Ground-state bootstrap of three coupled Kerr oscillators

Bosonic modes a, b and c have, with no cut-off on the number of quanta,
  H = a†²a² + a†a + b†²b² + b†b + c†²c² + c†c − 2(a†b† + ab) − 2(a†c† + ac).
Bound its lowest eigenvalue E₀ on both sides.

Bounds, including derived ones, are rounded outwards (lower ones down, upper ones up). Widths and growth factors come from the printed numbers, and keep two significant digits.

H conserves a†a − b†b − c†c. Means are taken in a ground state, averaged over all phase rotations that fix H, (b, c) → (c, b) and complex conjugation, so they are real. The equations of motion are
  [a, H] = 2a†a² + a − 2b† − 2c†
  [b, H] = 2b†b² − 2a† + b
  [c, H] = 2c†c² − 2a† + c
Stationarity, ⟨[O, H]⟩ = 0, gives
  O = ab: 2⟨a†a²b⟩ + 2⟨b†ab²⟩ − 2⟨a†a⟩ + 2⟨ab⟩ − 2⟨b†b⟩ − 2⟨c†b⟩ − 2 = 0
  O = ac: 2⟨a†a²c⟩ + 2⟨c†ac²⟩ − 2⟨a†a⟩ + 2⟨ac⟩ − 2⟨c†b⟩ − 2⟨c†c⟩ − 2 = 0
No operator lowers the ground energy, so ⟨O†[H, O]⟩ ≥ 0:
  O = a: −2⟨a†²a²⟩ − ⟨a†a⟩ + 2⟨ab⟩ + 2⟨ac⟩ ≥ 0
  O = a†: 2⟨a†²a²⟩ + 5⟨a†a⟩ − 2⟨ab⟩ − 2⟨ac⟩ + 1 ≥ 0
  O = b: −2⟨b†²b²⟩ + 2⟨ab⟩ − ⟨b†b⟩ ≥ 0
  O = b†: 2⟨b†²b²⟩ − 2⟨ab⟩ + 5⟨b†b⟩ + 1 ≥ 0
  O = a†a: 2⟨ab⟩ + 2⟨ac⟩ ≥ 0
  O = a†b: 2⟨a†²b†a²b⟩ − 2⟨a†b†²ab²⟩ + 2⟨a†a²b⟩ + 4⟨a†b†ab⟩ − 2⟨b†ab²⟩ − 2⟨b†abc⟩ − 2⟨b†²b²⟩ + 4⟨ab⟩ ≥ 0

For a short certificate, H equals −5.8 + Σ v†Gv, where the positive pivots of G's Gaussian elimination show that it is a sum of squares:
  v = (ac, ab, 1), G = [1.41, 0, −2; 0, 1.41, −2; −2, −2, 5.8], pivots ≈ 1.4, 1.4, 0.13
    v†Gv = 1.41a†b†ab + 1.41a†c†ac − 2(a†b† + ab) − 2(a†c† + ac) + 5.8
  v = (c†c, b†b, a†a), G = [1, 0, −0.705; 0, 1, −0.705; −0.705, −0.705, 1], pivots ≈ 1.0, 1.0, 0.0060
    v†Gv = a†²a² − 1.41a†b†ab − 1.41a†c†ac + b†²b² + c†²c² + a†a + b†b + c†c
So E₀ ≥ −5.8.

By themselves, squares O†O with O above degree 2 add nothing, since their leading terms can't cancel. They count in the rows that impose both ⟨O†O⟩ ≥ 0 and ⟨O†[H, O]⟩ ≥ 0. The table has the least and greatest ⟨H⟩ that the constraints allow, for all O up to a degree, from exactly checked semidefinite duals. The width between them is relative to 2.32, the best upper bound's gain over the best coherent state, whose energy is about −2.334.

constraints | free moments | lower | upper | width | seconds
squares only | 17 | −4.90 | none | — | 0.1
both, degree 2 | 32 | −4.90 | −2.95 | 0.84 | 0.2
both, degree 3 | 76 | −4.77 | −4.48 | 0.13 | 1
both, degree 4 | 147 | −4.65336 | −4.632 | 0.0092 | 9

A trial state with 18 oscillator states a mode gives E₀ ≤ −4.65293. With constraints left out at degree 4, each bound's distance from the opposite end of the best interval, [−4.65336, −4.65293], grows by the factor in brackets:

restriction | lower | upper
O above degree 2 only annihilates | −4.86 (×480) | −3.65 (×47)
O above degree 2 has at most one creation operator | −4.76 (×250) | −4.54 (×5.3)
no O above degree 2 mixes modes | −4.82 (×390) | −3.42 (×58)
⟨O†[H, O]⟩ ≥ 0 only to degree 3, stationarity kept | −4.65337 (×1.0) | −4.632 (×1.0)
⟨O†O⟩ only to degree 3 | −4.681 (×65) | −4.576 (×3.6)

With ⟨H⟩ at most the trial state's energy, the constraints bound other means, beside uncertified values.

mean of | certified at degree 4 | an optimum with squares only
a†a | [1.4631, 1.4657] | 1.28
b†b | [0.7328, 0.7381] | 0.84
a†²a² | [1.6243, 1.6292] | 1.52
a†b† + ab | [2.4696, 2.4730] | 2.59
a†b†ab | [1.5474, 1.5522] | 1.72

The best coherent state, rounded to a = 1.1, b = 0.9 and c = 0.9, gives E₀ ≤ −2.313. On the Fock states |0, 0, 0⟩, |1, 0, 1⟩, |1, 1, 0⟩, |2, 1, 1⟩, |2, 2, 0⟩,
  H = [0, −2, −2, 0, 0; −2, 2, 0, −2√2, 0; −2, 0, 2, −2√2, −4; 0, −2√2, −2√2, 6, 0; 0, 0, −4, 0, 8],
and the vector (1, 0.66, 0.91, 0.49, 0.33) gives E₀ ≤ −3.1. The ratio ⟨a†²a²⟩/⟨a†a⟩² is in [0.7560, 0.7611], so the number distribution is narrower than Poisson's. The covariance of a†a and b†b is positive, in [0.465, 0.481].